Young-diagram inequalities for the SU(3) J₁–J₂–J₃ chain

For each n ∈ ℤ, the site aₙ has three states (colours), P swaps two sites, and

H = Σₙ [P(aₙ, aₙ₊₁) + P(aₙ, aₙ₊₂) + P(aₙ, aₙ₊₃)].

Bound the ground-state energy per site, e, in exact rationals.

Bounds and percentage ranges are rounded outwards (lower ends down, upper ends up), but values after ≈ are rounded to the nearest. The gap and percentages come from the printed bounds.

Averaged over n, let x = ⟨P(aₙ, aₙ₊₁)⟩, y = ⟨P(aₙ, aₙ₊₂)⟩ and z = ⟨P(aₙ, aₙ₊₃)⟩, so that e = x + y + z. A block here is two groups of sites, with one coupling inside each and one between them. The sum P(A) of all swaps in a group equals Σ(column − row) over the boxes of its Young diagram, which has at most three rows and is written by row lengths. The swaps across are P(A; B) = P(A ∪ B) − P(A) − P(B), and α⊗β → γ gives the diagrams of A, B and A ∪ B. A block's lowest level is a linear inequality on the means, and a linear program combines these.

Single bonds give x ≥ −1, y ≥ −1 and z ≥ −1, so e ≥ −1 − 1 − 1 = −3. Such blocks of three gain nothing in x, y and z alone.

Blocks of four sites:
- P(a₁, a₂, a₃, a₄) is least in [211], at −1 − 2 + 1 = −2, so 3x + 2y + z ≥ −2 (the last optimum had −6).
- P(a₁, a₅; a₂, a₄) is least for [11]⊗[2] → [211], at −2 + 1 − 1 = −2, tied with [2]⊗[11] → [211] and [2]⊗[2] → [22], so x + z ≥ −1 (was −2).
- P(a₁, a₆; a₃, a₄) is least for [11]⊗[2] → [211], at −2 + 1 − 1 = −2, tied with [2]⊗[11] → [211] and [2]⊗[2] → [22], so y + z ≥ −1 (was −2).
Then e = (1/4)(3x + 2y + z) + (1/4)(x + z) + (1/2)(y + z) ≥ −1/2 − 1/4 − 1/2 = −5/4 = −1.25. An optimal point is x = −1/4, y = −1/4, z = −3/4.

Blocks of five sites:
- 3P(a₂, a₃, a₄; a₁, a₅) + 5P(a₂, a₃, a₄) is least for [111]⊗[11] → [221], at 3(−2 + 3 + 1) + 5×(−3) = −9, tied with [111]⊗[2] → [311] and [21]⊗[2] → [221], so 16x + 11y + 6z ≥ −9 (was −45/4).
Then e = (1/21)(16x + 11y + 6z) + (5/21)(x + z) + (10/21)(y + z) ≥ −3/7 − 5/21 − 10/21 = −8/7 ≈ −1.1429. An optimal point is x = −1/7, y = −1/7, z = −6/7.

Blocks of six sites:
- P(a₁, a₂, a₃, a₅, a₇; a₄) is least for [32]⊗[1] → [321], at 0 − 2 = −2, tied with [41]⊗[1] → [411], so 2x + y + 2z ≥ −2 (was −15/7).
- P(a₁, a₂, a₃, a₆, a₇; a₄) is least for [32]⊗[1] → [321], at 0 − 2 = −2, tied with [41]⊗[1] → [411], so x + 2y + 2z ≥ −2 (was −15/7).
Then e = (1/36)(16x + 11y + 6z) + (5/36)(2x + y + 2z) + (5/18)(x + 2y + 2z) ≥ −1/4 − 5/18 − 5/9 = −13/12 ≈ −1.0833. An optimal point is x = −1/6, y = −1/6, z = −3/4.

Bring in the uncoupled p = ⟨P(aₙ, aₙ₊₄)⟩, q = ⟨P(aₙ, aₙ₊₅)⟩ and r = ⟨P(aₙ, aₙ₊₆)⟩, which must cancel in the end:
- 4P(a₁, a₂, a₅, a₆; a₃, a₄) + P(a₁, a₂, a₅, a₆) + 7P(a₃, a₄) is least for [211]⊗[11] → [222], at 4(−3 + 2 + 1) + (−2) + 7×(−1) = −9, tied with [22]⊗[2] → [222], [31]⊗[11] → [321] and [4]⊗[11] → [411], so 17x + 16y + 9z + 2p + q ≥ −9.
- 4P(a₁, a₂, a₃, a₅, a₇; a₄) + P(a₁, a₂, a₃, a₅, a₇) is least for [221]⊗[1] → [222], at 4(−3 + 2) + (−2) = −6, tied with [32]⊗[1] → [321], so 10x + 7y + 9z + 2p + q + r ≥ −6.
- −2P(a₁, a₂; a₆) + P(a₁, a₂) is least for [11]⊗[1] → [21], at −2(0 + 1) + (−1) = −3, tied with [2]⊗[1] → [3], so x − 2p − 2q ≥ −3.
- 2P(a₁, a₇; a₄) − P(a₁, a₇) is least for [11]⊗[1] → [111], at 2(−3 + 1) − (−1) = −3, tied with [2]⊗[1] → [21], so 4z − r ≥ −3.
- P(a₁, a₅) is ±1, so p ≤ 1.
Then e = (67/424)(x + 2y + 2z) + (3/106)(17x + 16y + 9z + 2p + q) + (7/212)(10x + 7y + 9z + 2p + q + r) + (13/424)(x − 2p − 2q) + (7/212)(4z − r) − (13/212)p ≥ −67/212 − 27/106 − 21/106 − 39/424 − 21/212 − 13/212 = −433/424 ≈ −1.0212. An optimal point is x = −9/212, y = −59/212, z = −297/424, p = 1, q = 203/424, r = 21/106.

All two-group blocks of up to six among seven consecutive sites, with 6 unknowns, stay at −433/424. The uncoupled p, q and r were picked with hindsight, by trying subsets of the means in this program's certificate.

From above, take products of antisymmetrized blocks. A swap is −1 inside one, and between blocks its mean is the chance of equal colours. Periods of 1, 2, 3 and 4 sites were searched.
- Single sites, repeated every four sites: give colour 1 to a₁, a₄, colour 2 to a₂ and colour 3 to a₃. Then x = (3×0 + 1)/4 = 1/4, y = 0 and z = (1 + 3×0)/4 = 1/4, so e ≤ 1/2 = 0.5.
- Pairs, repeated every four sites: antisymmetrize a₁a₂ in colours {1, 2} and a₃a₄ in colours {1, 3}. Then x = (−2×1 + 2×1/4)/4 = −3/8, y = 1/4 and z = (2×1/4 + 2×1/2)/4 = 3/8, so e ≤ 1/4 = 0.25.
- Up to three sites, repeated every three sites: antisymmetrize a₁a₂a₃ in a singlet. Then x = (−2×1 + 1/3)/3 = −5/9, y = (−1 + 2×1/3)/3 = −1/9 and z = 1/3, so e ≤ −1/3 ≈ −0.3333.

Numerically, weighted clusters of 9 sites certify e ≥ −0.736 (4 s), and a matrix-product state of bond dimension 32 certifies e ≤ −0.535 (2 s). The gap between the rational bounds −433/424 and −1/3 is 0.688, about 45% of the best upper bound's depth below the infinite-temperature energy of 1. By the numerical bounds, the rational lower bound's own error is 41 to 71% of that gap.

The matrix-product state has x = −0.160, y = −0.234, z = −0.141, p = 0.589, q = 0.369 and r = 0.267 (uncertified). Its excess over −433/424, which includes its own error, is the sum of each inequality's slack times its multiplier:

inequality | slack | multiplier | product
x + 2y + 2z ≥ −2 | 1.090 | 67/424 | 0.172
17x + 16y + 9z + 2p + q ≥ −9 | 2.814 | 3/106 | 0.080
10x + 7y + 9z + 2p + q + r ≥ −6 | 3.307 | 7/212 | 0.109
x − 2p − 2q ≥ −3 | 0.924 | 13/424 | 0.028
4z − r ≥ −3 | 2.169 | 7/212 | 0.072
p ≤ 1 | 0.411 | 13/212 | 0.025

These products, from the rounded means, add up to 0.486.

With coupling J on the z bonds, e = x + y + Jz. Keep to coupled pairs. Other blocks then matter too:
- P(a₁, a₄; a₂, a₃) is least for [11]⊗[2] → [211], at −2 + 1 − 1 = −2, tied with [2]⊗[11] → [211] and [2]⊗[2] → [22], so x + y ≥ −1.
- 2P(a₁, a₄, a₅; a₂, a₃) + P(a₂, a₃) is least for [21]⊗[2] → [221], at 2(−2 − 0 − 1) + 1 = −5, tied with [3]⊗[11] → [311], so 5x + 6y + 2z ≥ −5.
- P(a₁, a₂, a₅, a₆; a₃, a₄) + P(a₃, a₄) is least for [22]⊗[2] → [222], at (−3 − 0 − 1) + 1 = −3, tied with [4]⊗[11] → [411], so 3x + 4y + 2z ≥ −3.

J | optimal x, y, z | e ≥
0 to 16/31 | −1/8, −7/8, 7/16 | −1 + (7/16)J
16/31 to 16/21 | −1/16, −7/16, −17/32 | −1/2 − (17/32)J
16/21 to 4/3 | −1/6, −1/6, −3/4 | −1/3 − (3/4)J
4/3 to 4 | 0, 0, −1 | −J